An exciton in a dielectric quantum well

Both carriers lie in the midplane of a slab of width L = 1, with 4 times its surroundings' permittivity, so v = 1/r + 2Σ 0.6ⁿ/√(r² + n²) over n ≥ 1. In excitonic units the relative motion in the continuum plane has H = −½∇² + V, with V = −v. Enclose E, the lowest level with angular momentum m = 0.

Bounds are rounded outwards (lower ones down, upper ones up), and coefficients so as to lower each tangent and raise the parabola. Gaps and percentages come from the printed numbers.

Near 0, v ≈ 1/r + 1.833, and far out v ≈ 4/r − 15/r³. Since V ≥ −4/r, the Coulomb level with no nodes, n = 1/2, gives E ≥ −4²/(2·0.5²) = −32. V is convex in 1/r, so it lies above its tangent at r = 0.25, −1.718 − 1.019/r. Hence E ≥ −1.718 − 1.019²/(2·0.5²) ≥ −3.795. V is concave in r², so it lies below the parabola −3.678 + 1.395r² that touches at r = 0.78. Its frequency is ω = √2.79, so E ≤ −3.678 + ω ≤ −2.007.

The positive function ψ = (r + 3.2)^(2.304) exp(−2.72r) has
  Hψ/ψ = V − 3.6992 + 1/r + 6.62688/(r + 3.2) − 1.502208/(r + 3.2)².
Interval arithmetic shows that this exceeds −3.73 everywhere, so by Barta's theorem E does too.
Some values, each from the unrounded v:
r | r·v | V | tangent | parabola | Hψ/ψ
0.01 | 1.02 | −102 | −104 | −3.68 | −3.61
0.05 | 1.09 | −21.8 | −22.1 | −3.67 | −3.63
0.1 | 1.18 | −11.8 | −11.9 | −3.66 | −3.66
0.2 | 1.36 | −6.81 | −6.81 | −3.62 | −3.69
0.3 | 1.53 | −5.11 | −5.11 | −3.55 | −3.71
0.5 | 1.85 | −3.69 | −3.76 | −3.33 | −3.71
0.7 | 2.11 | −3.02 | −3.17 | −2.99 | −3.69
1 | 2.43 | −2.43 | −2.74 | −2.28 | −3.64
2 | 3.06 | −1.53 | −2.23 | 1.90 | −3.51

Temple's E ≥ ⟨H⟩ − variance/(ρ − ⟨H⟩) needs a floor ρ under all but one level of m = 0. The tangent at r = 1.3, with n = 3/2, gives −0.711 − 1.753²/(2·1.5²) ≥ −1.394. That is used as ρ. The trial φ = (1 + 0.5r)exp(−2.5r) has Hφ = (−1.75 − 1.5625r)exp(−2.5r) + (V + 1/r)φ, so ⟨H⟩ ≈ 2.183 − 5.867 = −3.684, the first term being kinetic, with variance 0.00159. Subtracting 0.00159/2.29 gives E ≥ −3.685.

Lehmann's and Ritz's bounds from (1 + (α − 2)r)exp(−αr), with a geometric sequence of α chosen afresh in each row. The moments (uncertified) are Ritz's, and the variance is that of the mixture with the highest Temple bound. Gaps are relative to the binding at the best upper bound.
functions | first α | ratio | ⟨r⟩ | ⟨v⟩ | variance | lower | upper | gap/binding | seconds, given the α
1 | 2.5 | – | 0.471 | 5.87 | 0.0016 | −3.68430 | −3.68360 | 1.9e-4 | 0.1
2 | 2.8 | 1.2 | 0.466 | 5.88 | 1.1e-4 | −3.683933 | −3.683903 | 8.1e-6 | 0.03
3 | 2.3 | 1.2 | 0.466 | 5.89 | 7.0e-6 | −3.6839225 | −3.6839209 | 4.3e-7 | 0.03

So −3.6839225 ≤ E ≤ −3.6839209. Half of the variance comes from r < 1.0 with one function, and from r < 1.8 with 3. Relative to the binding energy, the earlier lower bounds fall short of the best upper one by 769% (Coulomb), 3.0% (tangent) and 1.3% (Barta).

Some low levels:
m, level | tangent | parabola | lower | upper
0, 1 | −3.795 | −2.007 | −3.6840 | −3.6839
1, 1 | −1.394 | −1.031 | −1.2889 | −1.2888
0, 2 | −1.394 | −0.626 | −1.1492 | −1.1491
2, 1 | −0.796 | −0.626 | −0.7541 | −0.7540
1, 2 | −0.796 | −0.411 | −0.6675 | −0.6674
0, 3 | −0.796 | −0.285 | −0.6080 | −0.6079
So 2p lies at least 0.139 below 2s, with which 1/r makes it degenerate. The first two s levels' upper bounds give binding energies in the ratio 3.2, against 9 for 1/r.